Elementary eigenfunctions of FH⁹⁺ at E = −2

An electron in ℝ³ has H = −½Δ − 9/r_A − 1/r_B in atomic units, with A and B fixed R apart. In ξ = (r_A+r_B)/R and η = (r_B−r_A)/R, some eigenfunctions are an exponential times a polynomial. At which distances does that happen for axial angular momentum 0 and energy −2? Which levels are these, and what bounds follow at other R?

Bounds are rounded outwards (lower ones down, upper ones up). Slacks come from the printed bounds.

Put p = R and ψ = f(ξ)g(η). Then 2r_Ar_B(H + 2) acts on fg as X + Y, where
X = −(ξ²−1)∂² − 2ξ∂ + p²(ξ²−1) − 10pξ and Y = −(1−η²)∂² + 2η∂ + p²(1−η²) − 8pη,
the last coefficients being R times the charges' sum 10 and difference 8. A solution needs Xf = αf and Yg = −αg. With s = ξ − 1, X acts as follows on the powers of s that multiply e^(−ps):
1 → −8p − 8ps,
s → −2 + (−4p − 2)s − 6ps²,
s² → −8s − 6s² − 4ps³,
s³ → −18s² + (4p − 12)s³ − 2ps⁴,
s⁴ → −32s³ + (8p − 20)s⁴.
So it keeps polynomials of degree 4. In w = −η − 1, −Y has the same form, and keeps those of degree 3:
1 → −6p − 6pw,
w → −2 + (−2p − 2)w − 4pw²,
w² → −8w + (2p − 6)w² − 2pw³,
w³ → −18w² + (6p − 12)w³.

The leading minors of α minus the first tridiagonal matrix are
α + 8p,
α² + 12pα + 2α + 32p²,
α³ + 12pα² + 8α² + 32p²α + 24pα + 12α − 192p²,
α⁴ + 8pα³ + 20α³ − 16p²α² + 64pα² + 108α² − 128p³α − 768p²α + 96pα + 144α − 1536p³ − 2304p²,
α⁵ + 40α⁴ − 80p²α³ + 508α³ − 2368p²α² + 2304α² + 1024p⁴α − 19968p²α + 2880α + 12288p⁴ − 46080p².
The leading minors of α minus the second tridiagonal matrix are
α + 6p,
α² + 8pα + 2α + 12p²,
α³ + 6pα² + 8α² − 4p²α + 12pα + 12α − 24p³ − 120p²,
α⁴ + 20α³ − 40p²α² + 108α² − 528p²α + 144α + 144p⁴ − 1440p².
Eliminating α, the two determinants share a root, for p ≠ 0, exactly when 30625p¹² − 400950p¹⁰ + 306864p⁸ + 105840p⁶ + 4018896p⁴ + 241056p² − 466560 = 0. That has 3 positive roots. The zeros of f on ξ > 1 and of g on |η| < 1 then say which level it is, by Sturm's theorem, and it is named after its united-atom limit.

p ≈ 0.5570, R₀ in [0.55701, 0.55702], α ≈ −2.83: f ≈ (ξ+0.67)(ξ−1.98)(ξ−4.72)(ξ−9.38)e^(−pξ) has 3 nodes and g ≈ (η+6.39)(η+2.46)(η−0.62)e^(pη) has one node, so this is 5pσ.
p ≈ 1.663, R₀ in [1.6627, 1.6628], α ≈ −10.02: f ≈ (ξ+0.89)(ξ+0.40)(ξ−1.43)(ξ−2.87)e^(−pξ) has 2 nodes and g ≈ (η+1.79)(η−0.32)(η−0.88)e^(pη) has 2 nodes, so this is 5dσ.
p ≈ 3.489, R₀ in [3.4889, 3.489], α ≈ −24.82: f ≈ (ξ+0.95)(ξ+0.74)(ξ+0.30)(ξ−1.29)e^(−pξ) has one node and g ≈ (η−0.19)(η−0.70)(η−0.95)e^(pη) has 3 nodes, so this is 5fσ.

By the virial theorem the product RE falls along a level as R grows. So (−2)R₀/R is a lower bound at every R < R₀, and an upper bound at every R > R₀. Here it is beside enclosures from long Laguerre and Legendre series with proved tails, the slack being its distance from their nearer end:
level | R | bound | enclosure | slack/(−E)
5pσ | 0.55 | E ≥ −2.026 | [−2.002, −2.001] | 1.2%
5pσ | 0.6 | E ≤ −1.856 | [−1.994, −1.993] | 6.9%
5dσ | 1.5 | E ≥ −2.218 | [−2.022, −2.021] | 9.7%
5dσ | 1.8 | E ≤ −1.847 | [−1.984, −1.983] | 6.9%
5fσ | 3.3 | E ≥ −2.115 | [−2.023, −2.022] | 4.5%
5fσ | 3.7 | E ≤ −1.885 | [−1.977, −1.976] | 4.6%